Counting the levels of a linear potential with an exponential centre

In the continuum in three dimensions, H = −∇² + V(r) (ħ = 1, mass ½), with V(r) = r − 10e^(−r). For E = 7, 5.6 and 4, limit the number N(ℓ) of levels below E with angular momentum ℓ, and the total Σ(2ℓ + 1)N(ℓ).

Limits and their constants are rounded outwards to the digits shown (lower ones down, upper ones up), before being turned into whole counts. The tables' limits and the percentages come from the printed numbers.

In t = ln r, N(ℓ) counts the levels of −d²/dt² − q below −λ², where λ = ℓ + ½ and q = r²(E − V). At E = 7, q = r²(7 − r + 10e^(−r)), which peaks at r ≈ 4.6 and vanishes at 7.01. As q ≤ 52.92 ≤ 7.5², only ℓ ≤ 6 can count (Hardy). Each nodal interval needs its own share of ∫q₊^p dt, where q₊ = max(q, 0) (Bargmann for p = 1, otherwise Glaser–Martin–Grosse–Thirring):
∫q₊ dt ≈ 67.094, times 1/2, gives N ≤ 33.55/λ
∫q₊² dt ≈ 2372.7, times 3/16, gives N ≤ 444.9/λ³
∫q₊⁴ dt ≈ 4527400, times 945/8192, gives N ≤ 522300/λ⁷
∫√q₊ dt ≈ 14.153, times 2/π, gives N ≤ 9.02, as V is monotonic (Calogero–Cohn)
Solvable wells in t, with y ∝ r^b, give both limits. Morse's c + A(2y − y²) has ⌈(√A − √(λ² − c))/|b| − ½⌉ levels. A negative count means none. Interval arithmetic proves:
(a) Aimed at ℓ = 0, y = (r/4.6)² allows q ≥ −0.1 + 53(2y − y²), so N ≥ ⌈3.140 − √(λ² + 0.1)/2⌉.
(b) Aimed at ℓ = 0, y = (r/4.6)^(3/2) allows q ≤ 53(2y − y²), so N ≤ ⌈4.354 − 2λ/3⌉.
The table has the three integral limits that depend on λ, which are to be rounded down, and the lettered ones, which are to be rounded up. Then come the range that all the limits prove, Calogero and Cohn's included, and the true N from a validated node count.
ℓ | p=1 | p=2 | p=4 | (a) | (b) | proved | N
0 | 67.1 | 3560 | 66900000 | 2.84 | 4.03 | 3–5 | 4
1 | 22.4 | 132 | 30600 | 2.37 | 3.36 | 3–4 | 4
2 | 13.5 | 28.5 | 856 | 1.88 | 2.69 | 2–3 | 3
3 | 9.59 | 10.4 | 81.2 | 1.38 | 2.03 | 2–3 | 2
4 | 7.46 | 4.89 | 13.98 | 0.88 | 1.36 | 1–2 | 2
5 | 6.10 | 2.68 | 3.44 | 0.38 | 0.69 | 1 | 1
6 | 5.17 | 1.63 | 1.07 | −0.12 | 0.03 | 0–1 | 0
The total, 74, is bracketed by 3 + 9 + 10 + 14 + 9 + 11 = 56 and 5 + 12 + 15 + 21 + 18 + 11 + 13 = 95. For ℓ ≤ 6, Bargmann alone allows 455, and all the integrals 215. Numerically, as λ rises from ½, N drops at λ ≈ 1.78, 3.37, 4.91 and 6.48. These have Σλ ≈ 16.54 and Σλ³ ≈ 434.4, which are 49% and 98% of their Lieb–Thirring limits, 33.55 and 444.9.

At E = 5.6, q = r²(5.6 − r + 10e^(−r)), which peaks at r ≈ 3.6 and vanishes at 5.64. As q ≤ 29.47 ≤ 5.5², only ℓ ≤ 4 can count. The integrals are about 39.029, 779.49, 465350 and 10.865, so N ≤ 19.52/λ, 146.2/λ³, 53690/λ⁷ and 6.92.
(a) Aimed at ℓ = 3, y = (r/3.2)^(3/2) allows q ≥ −5.35 + 33(2y − y²), so N ≥ ⌈3.329 − 2√(λ² + 5.35)/3⌉.
(b) Aimed at ℓ = 0, y = (r/2.9)^(3/2) allows q ≥ −0.9 + 25(2y − y²), so N ≥ ⌈17/6 − 2√(λ² + 0.9)/3⌉.
(c) Aimed at ℓ = 0, y = (r/3.6)^(3/2) allows q ≤ 31(2y − y²), so N ≤ ⌈3.212 − 2λ/3⌉.
ℓ | p=1 | p=2 | p=4 | (a) | (b) | (c) | proved | N
0 | 39.1 | 1170 | 6880000 | 1.75 | 2.11 | 2.88 | 3 | 3
1 | 13.1 | 43.4 | 3150 | 1.49 | 1.65 | 2.22 | 2–3 | 3
2 | 7.81 | 9.36 | 87.97 | 1.05 | 1.05 | 1.55 | 2 | 2
3 | 5.58 | 3.41 | 8.35 | 0.53 | 0.41 | 0.88 | 1 | 1
4 | 4.34 | 1.61 | 1.44 | −0.05 | −0.24 | 0.22 | 0–1 | 1
The total, 38, is bracketed by 3 + 6 + 10 + 7 = 26 and 3 + 9 + 10 + 7 + 9 = 38.

At E = 4, q = r²(4 − r + 10e^(−r)), which peaks at r ≈ 2.5 and vanishes at 4.16. As q ≤ 14.51 ≤ 4.5², only ℓ ≤ 3 can count. The integrals are about 19.809, 198.07, 29097 and 7.7466, so N ≤ 9.905/λ, 37.14/λ³, 3357/λ⁷ and 4.94.
(a) Aimed at ℓ = 0, y = (r/2.4)^(3/2) allows q ≥ −0.22 + 14(2y − y²), so N ≥ ⌈1.994 − 2√(λ² + 0.22)/3⌉.
(b) Aimed at ℓ = 2, y = (r/2.7)^(3/2) allows q ≤ 0.83 + 15(2y − y²), so N ≤ ⌈2.082 − 2√(λ² − 0.83)/3⌉ for λ² > 0.83.
(c) Aimed at ℓ = 0, y = (r/2.8)^(3/2) allows q ≤ 18(2y − y²), so N ≤ ⌈2.329 − 2λ/3⌉.
ℓ | p=1 | p=2 | p=4 | (a) | (b) | (c) | proved | N
0 | 19.9 | 298 | 430000 | 1.53 | none | 1.996 | 2 | 2
1 | 6.61 | 11.1 | 197 | 0.94 | 1.29 | 1.33 | 1–2 | 2
2 | 3.97 | 2.38 | 5.51 | 0.29 | 0.53 | 0.67 | 1 | 1
3 | 2.83 | 0.87 | 0.53 | −0.37 | −0.17 | −0.004 | 0 | 0
The total, 13, is bracketed by 2 + 3 + 5 = 10 and 2 + 6 + 5 = 13.